Barta bounds for the 3sσ level of FBe¹²⁺ at R = 2

An electron in ℝ³ has H = −½Δ − 9/r_A − 4/r_B in atomic units, with A and B fixed 2 apart. With ξ = (r_A+r_B)/2 and η = (r_B−r_A)/2, 3sσ is f(ξ)g(η), where f has 2 nodes and g has no node. We enclose its energy E without any integral.

Bounds are rounded outwards (lower ones down, upper ones up). Gaps come from the printed bounds.

For E = −(1/2)p², 2r_Ar_B(H−E) acts on fg as the sum of
X = −(ξ²−1)∂² − 2ξ∂ + p²(ξ²−1) − 26ξ and Y = −(1−η²)∂² + 2η∂ + p²(1−η²) − 10η.
X's third eigenvalue α and Y's lowest β grow with p and cancel at 3sσ, so α + β ≥ 0 at some p proves E ≥ −(1/2)p². Barta's inequality, applied between the nodes, keeps them within the ranges of Xf/f and Yg/g for trial functions with the right numbers of nodes. These ratios have poles unless Xf and Yg vanish at the nodes.

From below, take p = 3.43, t = (ξ−1)/(ξ+1) in [0,1), and f = (ξ+1)^(2.791) e^(−3.43ξ)h(t). Then Xf/f has the term (6.86×3.791 − 26)ξ ≥ 0.00626, and the rest is −21.9373 − 7.7897t − [t(1−t)²h″ + (1 − 10.138t − 4.582t²)h′]/h. Put h = (t−0.0488)(t−0.2267)exp(∫v dt) with v ≈ 0.0195 + 0.0721t, which makes Xf vanish at 0.0488 and 0.2267. That makes the rest
2.9462 − 0.6444t + 1.4208t² − 0.0301t³ + 0.0076t⁴ − 0.0052t⁵,
whose turning and end values are 2.9462 at t = 0, 2.8728 at 0.23 and 3.6950 at 1. Adding the ξ term's 0.00626, α ≥ 2.879.
Put g = exp(∫v dη) with v = 3.76 − 0.111η. Then Yg/g = 11.7649 − 10η − 11.7649η² − (1−η²)(14.0266 − 0.8347η + 0.0123η²) + 2η(3.76 − 0.111η)
= −2.2617 − 1.6453η + 2.0274η² − 0.8347η³ + 0.0123η⁴,
whose turning and end values are 2.2580 at η = −1, −2.7036 at 0.73, −2.7005 at 0.93 and −2.7020 at 1. So β ≥ −2.704, α + β ≥ 0.175, and E ≥ −(1/2)(3.43)² ≥ −5.883. Here and below, coefficients are shown rounded, but each step and value uses the exact ones.

From above, take p = 3.38, and f = (ξ+1)^(2.846) e^(−3.38ξ)h(t). Then Xf/f has the term (6.76×3.846 − 26)ξ ≤ −0.00104, and the rest is −22.085 − 8.100t − [t(1−t)²h″ + (1 − 9.828t − 4.692t²)h′]/h. Put h = (t−0.0501)(t−0.231)exp(∫v dt) with v ≈ 0.045 − 0.032t, which makes Xf vanish at 0.0501 and 0.231. That makes the rest
2.159 + 0.221t − 0.571t² + 0.001t³ + 0.005t⁴ − 0.001t⁵,
whose turning and end values are 2.159 at t = 0, 2.180 at 0.19 and 1.814 at 1. Adding the ξ term's −0.00104, α ≤ 2.18.
Put g = exp(∫v dη) with v = 4.934 − 1.315η. Then Yg/g = 11.424 − 10η − 11.424η² − (1−η²)(23.029 − 12.976η + 1.729η²) + 2η(4.934 − 1.315η)
= −11.605 + 12.844η + 7.246η² − 12.976η³ + 1.729η⁴,
whose turning and end values are −2.498 at η = −1, −14.710 at −0.41, −2.496 at 0.88 and −2.762 at 1. So β ≤ −2.49, α + β ≤ −0.31, and E ≤ −(1/2)(3.38)² ≤ −5.71.

At p = 3.43, α's floor 2.879 becomes −5.74 with the node 0.0488 at 0.0388, −161.38 with the node 0.0488 at 0.0588, −70.88 with the node 0.2267 at 0.2167 and 0.16 with the node 0.2267 at 0.2367. At p = 3.43, β's floor −2.704 becomes −10.23 without the coefficient 3.76 and −3.03 without the coefficient −0.111. Without (ξ+1)^(2.791), Xf/f would fall like −19.14ξ and give no bound.

Tuning p, the nodes and the polynomials in the two exponents, of the listed degrees in t and η, gives these bounds on E. It starts from a fit to the finite-difference results below. The slack is how far the floors lie under α and β at the true p.
degrees | lower | upper | gap/(−E) | slack under α, β | time
2, 0 | −7.70 | −3.43 | 73% | 2×10⁻⁵, 7 | 0.1 s
2, 1 | −5.85 | −5.24 | 10% | 2×10⁻⁵, 0.03 | 0.1 s
3, 2 | −5.839 | −5.780 | 1.0% | <10⁻⁶, 0.004 | 0.2 s
3, 3 | −5.8373 | −5.8300 | 0.13% | <10⁻⁶, 0.0006 | 0.2 s
4, 4 | −5.83718 | −5.83619 | 0.017% | <10⁻⁶, 0.0001 | 0.3 s
5, 6 | −5.837163 | −5.837099 | 0.0011% | <10⁻⁶, 0.0001 | 0.2 s
6, 8 | −5.837164 | −5.837138 | 0.00045% | <10⁻⁶, 0.0001 | 0.2 s

Finite differences, uncertified, give E ≈ −5.83714 and α = −β ≈ 2.720, with f vanishing at t ≈ 0.049 and 0.228. At degree 2, the best Yg/g touches its floor at 0.75 (weight 0.53) and 1.00 (weight 0.47), the weights being the Lagrange multipliers of the search for the highest floor. As a distribution these have ⟨η⟩ = 0.87 and ⟨η²⟩ = 0.77, against the true 0.86 and 0.76.